Certified bond orders and spin correlations of [6]dendralene in the Hubbard model

The molecule is C₁₂H₁₄, with the SMILES C=CC(=C)C(=C)C(=C)C(=C)C=C. Its 12 carbons, numbered in that order, have one π orbital each, and the 11 bonds are 1–2–3–4, 5–6, 7–8, 9–10, 11–12, 3–5, 5–7, 7–9 and 9–11. The Hamiltonian is H = −t Σ hᵢⱼ + U Σ nᵢ↑nᵢ↓, where hᵢⱼ = Σσ (c†ᵢσ cⱼσ + h.c.) hops along a bond. Here t = 1 and U = 4, so energies are in units of t.

Consider the lowest state of this finite lattice model with 12 π electrons and total spin S = Sᶻ = 0, or the equal mixture if there are several. We bound its expectation values of 11 local operators X, such as h₁₂, n₄↑n₄↓ and S₁·S₂. A bond's order is ⟨hᵢⱼ⟩/2.

Bounds are rounded outwards (lower ones down, upper ones up). Ratios and percentages come from the printed numbers.

The Hückel levels are ±2.247, ±1.802, ±1.247, ±0.802, ±0.555 and ±0.445, so 12 free electrons close a shell below a gap of 0.890. Atom by atom, the frontier orbitals are (0.21, 0.09, −0.17, −0.38, 0.21, 0.48, −0.21, −0.48, 0.17, 0.38, −0.09, −0.21) at −0.445 and (0.21, −0.09, −0.17, 0.38, −0.21, 0.48, −0.21, 0.48, −0.17, 0.38, −0.09, 0.21) at 0.445. A Lanczos vector of spin 0 over 853,776 determinants shows that the lowest singlet has ⟨H⟩ ≤ −6.4225, against −5.0785 for the best determinant found, a correlation energy of 1.3440. So that singlet's ⟨X⟩ lies between the least and greatest values over all moments that obey its ceiling on ⟨H⟩, make ⟨A†B⟩ a positive semidefinite matrix, and have ⟨A†Z⟩ = 0 for Z = Σnᵢ − 12 and the total Sᶻ and S⁺. They are also invariant under spin rotations, particle–hole conjugation and the symmetry (1↔12, 2↔11, 3↔9, 4↔10, 5↔7, 6↔8). A and B run over 1, cᵢσ, nᵢ, nᵢ↑nᵢ↓, cᵢ↑cᵢ↓ and the spins Sᵢ and the families below, together with adjoints, spin-rotated images and i ↔ j.

level | added | moments | ⟨H⟩ ≥ | room under the ceiling | room/correlation energy | seconds for all X
1 | nᵢ↓cᵢ↑ on the 12 atoms | 222 | −7.2776 | 0.8551 | 64% | 2.8
2 | Sᶻᵢcⱼ↑ + S⁻ᵢcⱼ↓ on the 11 bonds; Sᶻᵢcₖ↑ + S⁻ᵢcₖ↓ on the 14 pairs i, k two bonds apart | 744 | −6.5457 | 0.1232 | 9.2% | 17
3 | nᵢcⱼ↑ on the 11 bonds; c†ᵢσ cⱼσ′ and cᵢσ cⱼσ′ on the 11 bonds; c†ⱼ↓cᵢ↑cᵢ↓ on the 11 bonds | 1683 | −6.5035 | 0.0810 | 6.0% | 120
4 | stationarity conditions, ⟨[H, A†B]⟩ = 0, true of any eigenstate, for A and B of the form cᵢ↑ or nᵢ↓cᵢ↑ | 1683 | −6.4939 | 0.0714 | 5.3% | 120

Each end of each interval on ⟨X⟩ has its own verified certificate.

X | free electrons | level 1 | level 2 | level 3 | level 4 | symmetry-averaged trial state
h₁₂ | 1.813 | [0.31, 1.86] | [0.97, 1.59] | [1.040, 1.545] | [1.184, 1.383] | 1.323
h₂₃ | 0.825 | [0.02, 1.55] | [0.37, 1.04] | [0.421, 0.957] | [0.513, 0.834] | 0.657
h₃₄ | 1.651 | [0.20, 1.76] | [0.84, 1.49] | [0.920, 1.447] | [1.048, 1.313] | 1.235
h₃₅ | 0.755 | [−0.03, 1.48] | [0.39, 1.03] | [0.430, 0.944] | [0.500, 0.824] | 0.630
h₅₆ | 1.672 | [0.20, 1.80] | [0.81, 1.50] | [0.895, 1.455] | [1.013, 1.329] | 1.242
h₁₂ − h₃₅ | 1.058 | [−0.68, 1.51] | [0.15, 1.04] | [0.259, 0.977] | [0.456, 0.827] | 0.693
n₃↑n₃↓ | 0.250 | [0.02, 0.25] | [0.078, 0.160] | [0.0846, 0.1511] | [0.1087, 0.1272] | 0.1161
n₄↑n₄↓ | 0.250 | [0.001, 0.191] | [0.034, 0.115] | [0.0406, 0.1060] | [0.0589, 0.0813] | 0.0723
S₁·S₂ | −0.308 | [−0.74, 0.74] | [−0.64, −0.40] | [−0.623, −0.446] | [−0.593, −0.476] | −0.557
S₂·S₄ | 0.000 | [−0.72, 0.72] | [−0.12, 0.18] | [−0.044, 0.168] | [−0.022, 0.159] | 0.104
S₃·S₅ | −0.053 | [−0.69, 0.69] | [−0.30, 0.01] | [−0.265, −0.024] | [−0.245, −0.035] | −0.123

Level 1 proves that the interaction lowers ⟨n₄↑n₄↓⟩. Level 2 proves that bond 1–2 has a higher order than 3–5, that the interaction lowers ⟨S₁·S₂⟩ and that the interaction lowers ⟨n₃↑n₃↓⟩. No level proves that the spins on atoms 2 and 4 are ferromagnetically correlated, as in the trial state. Subtracting level 4's intervals of h₁₂ and h₃₅ would give [0.360, 0.883], 1.41 times as wide as bounding the difference itself. Stationarity narrows the intervals by 13% for S₃·S₅ up to 72% for n₃↑n₃↓.

A worse trial state raises the ceiling. At level 3 the interval for h₃₅ then grows like this:

ceiling raised by | room | interval | width/√room
0 | 0.0810 | [0.430, 0.944] | 1.8
0.08 | 0.1610 | [0.329, 1.049] | 1.8
0.2 | 0.2810 | [0.220, 1.163] | 1.8
1 | 1.0810 | [−0.191, 1.576] | 1.7

From the first row to the third, the width goes as the room to the power 0.49, near the ½ expected if the least energy at fixed ⟨X⟩ is quadratic in ⟨X⟩.